Exactly solvable pieces for the spin-3/2 Heisenberg model on a modulated simple cubic lattice, J = (−1, 3/4, 1/4, 2/3)

Spins 3/2 sit on an infinite simple cubic lattice with a periodic pattern of couplings. Its 3D cell has four sites (A1 to A4), and A4(1,0,0) is A4 shifted by (1,0,0) cells. Each cell's twelve bonds form four symmetry classes:
class 1, J₁ = −1: A1–A2, A3–A4(1,0,0) (making dimers)
class 2, J₂ = 3/4: A1–A4(0,0,−1), A1–A4(1,0,−1), A2–A3(0,1,0), A2–A3(−1,1,0) (making chains)
class 3, J₃ = 1/4: A1–A2(1,0,0), A3–A4 (making dimers)
class 4, J₄ = 2/3: A1–A3, A1–A3(0,1,−1), A2–A4, A2–A4(0,1,−1) (making chains)
H = Σ J Sᵢ·Sⱼ counts each bond once, with ħ = 1. Bound the ground-state energy per site, e.

Decimal bounds are rounded outwards (lower ones down, upper ones up). Gaps and percentages come from the printed numbers.

Let cₖ be the mean of ⟨S·S⟩ over class k. The classes have 1/2, 1, 1/2 and 1 bonds per site, so e = −(1/2)c₁ + (3/4)c₂ + (1/8)c₃ + (2/3)c₄. An operator inequality on a small piece, averaged over its symmetry copies, constrains c₁, c₂, c₃ and c₄ in any state. Minimizing e under such constraints gives a lower bound. A piece's sites are numbered as listed, and a sum of spins shares its letter with its quantum number.

Single bonds allow −15/4 ≤ c₁, c₂, c₃, c₄ ≤ 9/4, so e ≥ −221/32, with the optimum c = (9/4, −15/4, −15/4, −15/4).

Stars.
(a) On the four-arm star {A1, A3, A4(0,0,−1), A3(0,1,−1), A4(1,0,−1)}, K = S₂+S₃+S₄+S₅ and T = S₁+K give S₁·K = (1/2)T(T+1) − (1/2)K(K+1) − 15/8, with minimum −21/2 at (K, T) = (6, 9/2) (next −9 at (5, 7/2), then −15/2 at (4, 5/2)). Its bonds 1–3, 1–5 (class 2) and 1–2, 1–4 (class 4) give 2c₂ + 2c₄ ≥ −21/2, which the last optimum's −15 violates.
(b) The four-arm star {A1, A3, A2(1,0,0), A4(0,0,−1), A4(1,0,−1)} has the levels of (a). Its bonds 1–4, 1–5 (class 2), 1–3 (class 3) and 1–2 (class 4) give 2c₂ + c₃ + c₄ ≥ −21/2, which the last optimum's −15 violates.
(c) On the five-arm star {A1, A3, A2(1,0,0), A4(0,0,−1), A3(0,1,−1), A4(1,0,−1)}, K = S₂+…+S₆ and T = S₁+K give S₁·K = (1/2)T(T+1) − (1/2)K(K+1) − 15/8, with minimum −51/4 at (K, T) = (15/2, 6) (next −45/4 at (13/2, 5), then −39/4 at (11/2, 4)). Its bonds 1–4, 1–6 (class 2), 1–3 (class 3) and 1–2, 1–5 (class 4) give 2c₂ + c₃ + 2c₄ ≥ −51/4, which the last optimum's −75/4 violates.
By c₁ ≤ 9/4, (a), (b) and (c), e = (1/2)(−c₁) + (1/4)(2c₂ + 2c₄) + (1/12)(2c₂ + c₃ + c₄) + (1/24)(2c₂ + c₃ + 2c₄) ≥ −9/8 − 21/8 − 7/8 − 17/32 = −165/32, now at c = (9/4, −3, −9/4, −9/4).

Complete multipartite pieces.
(d) On the square {A1, A2(0,−1,0), A3, A4(0,0,−1)} (opposite corners first), K = S₁+S₂, L = S₃+S₄ and T = K+L give K·L = (1/2)T(T+1) − (1/2)L(L+1) − (1/2)K(K+1), with minimum −12 at (K, L, T) = (3, 3, 0) (next −11 at (3, 3, 1)). Its bonds 1–4, 2–3 (class 2) and 1–3, 2–4 (class 4) give 2c₂ + 2c₄ ≥ −12, which the last optimum's −21/2 satisfies.
They gain nothing, as c = (9/4, −3, −9/4, −9/4) still satisfies all 3 inequalities kept for these pieces. The others are c₁ + c₃ + 2c₄ ≥ −12, from equal weights on the square {A1, A4, A2, A3} (opposite corners first); and c₁ + 2c₂ + c₃ ≥ −12, from equal weights on the square {A1, A1(1,0,0), A2(1,0,0), A4(1,0,−1)} (opposite corners first).

Trial states give upper bounds.
Put A3 and A4 down and A1 and A2 up in every cell. Then 0 of 2, 4 of 4, 0 of 2 and 4 of 4 bonds are antiparallel, so c = (9/4, −9/4, 9/4, −9/4) and e ≤ −129/32 = −4.03125.
On each antiparallel bond, with i up and j down, now apply exp(−2iθ SˣᵢSʸⱼ), and write s = sin θ, u = cos θ. These gates commute, and a partner of spin S shortens a site's mean spin by u^(2S). Summing 2S over a site's partners gives m = 12. With g = uᵐ⁻¹, a gated bond's ⟨S·S⟩ is multiplied by gᵢgⱼ + s(gᵢ + gⱼ), and any other's by u^(2S) for each partner that its ends don't share:
  c₁ = (9/4)u²⁴
  c₂ = −(9/4)u²² − (9/2)su¹¹
  c₃ = (9/4)u²⁴
  c₄ = −(9/4)u²² − (9/2)su¹¹
At s = 0.07, c ≈ (2.12121, −2.43826, 2.12121, −2.43826) and e ≤ −4.2496.

Each row keeps the pieces above it, except in the last column. Gaps run from the exact fractions above to the −4.2496 of the gated state, relative to its magnitude.
pieces added | inequalities kept for these pieces (the strongest for each left side) | e ≥ | gap | e ≥ from these and single bonds
single bonds | 8 | −6.9063 | 63% | −6.9063
stars | 28 | −5.1563 | 21% | −5.1563
complete multipartite pieces | 3 | −5.1563 | 21% | −5.9063
The last column also rests on:
  for complete multipartite pieces, e = (1/2)(−c₁) + (1/12)c₂ + (1/8)c₃ + (1/3)(2c₂ + 2c₄) ≥ −9/8 − 5/16 − 15/32 − 4 = −189/32
Of the inequalities kept in all rows together, 25 aren't printed above, as no bound in the table needs them.

So −5.1563 ≤ e ≤ −4.2496. The gated state leaves slack 0.1288 in c₁ ≤ 9/4, 0.7470 in (a), 5.3064 in (b) and 5.1182 in (c). Multiplied by 1/2, 1/4, 1/12 and 1/24, that is 7.1%, 20.6%, 48.8% and 23.5% of the gap of 0.9067. With e ≤ −4.2496, single bonds and the lettered inequalities force c₁ ≥ 0.436; c₂ ≤ −0.207; c₄ ≤ 0.117.

Varying J₃ alone also uses:
  2c₂ + c₄ ≥ −33/4, from equal weights on the three-arm star {A1, A3, A4(0,0,−1), A4(1,0,−1)}
The bound is then a broken line:
J₃ | optimal c | e ≥
0 to 3/4 | (9/4, −3, −9/4, −9/4) | −39/8 − (9/8)J₃
3/4 to 2 | (9/4, −9/4, −15/4, −9/4) | −69/16 − (15/8)J₃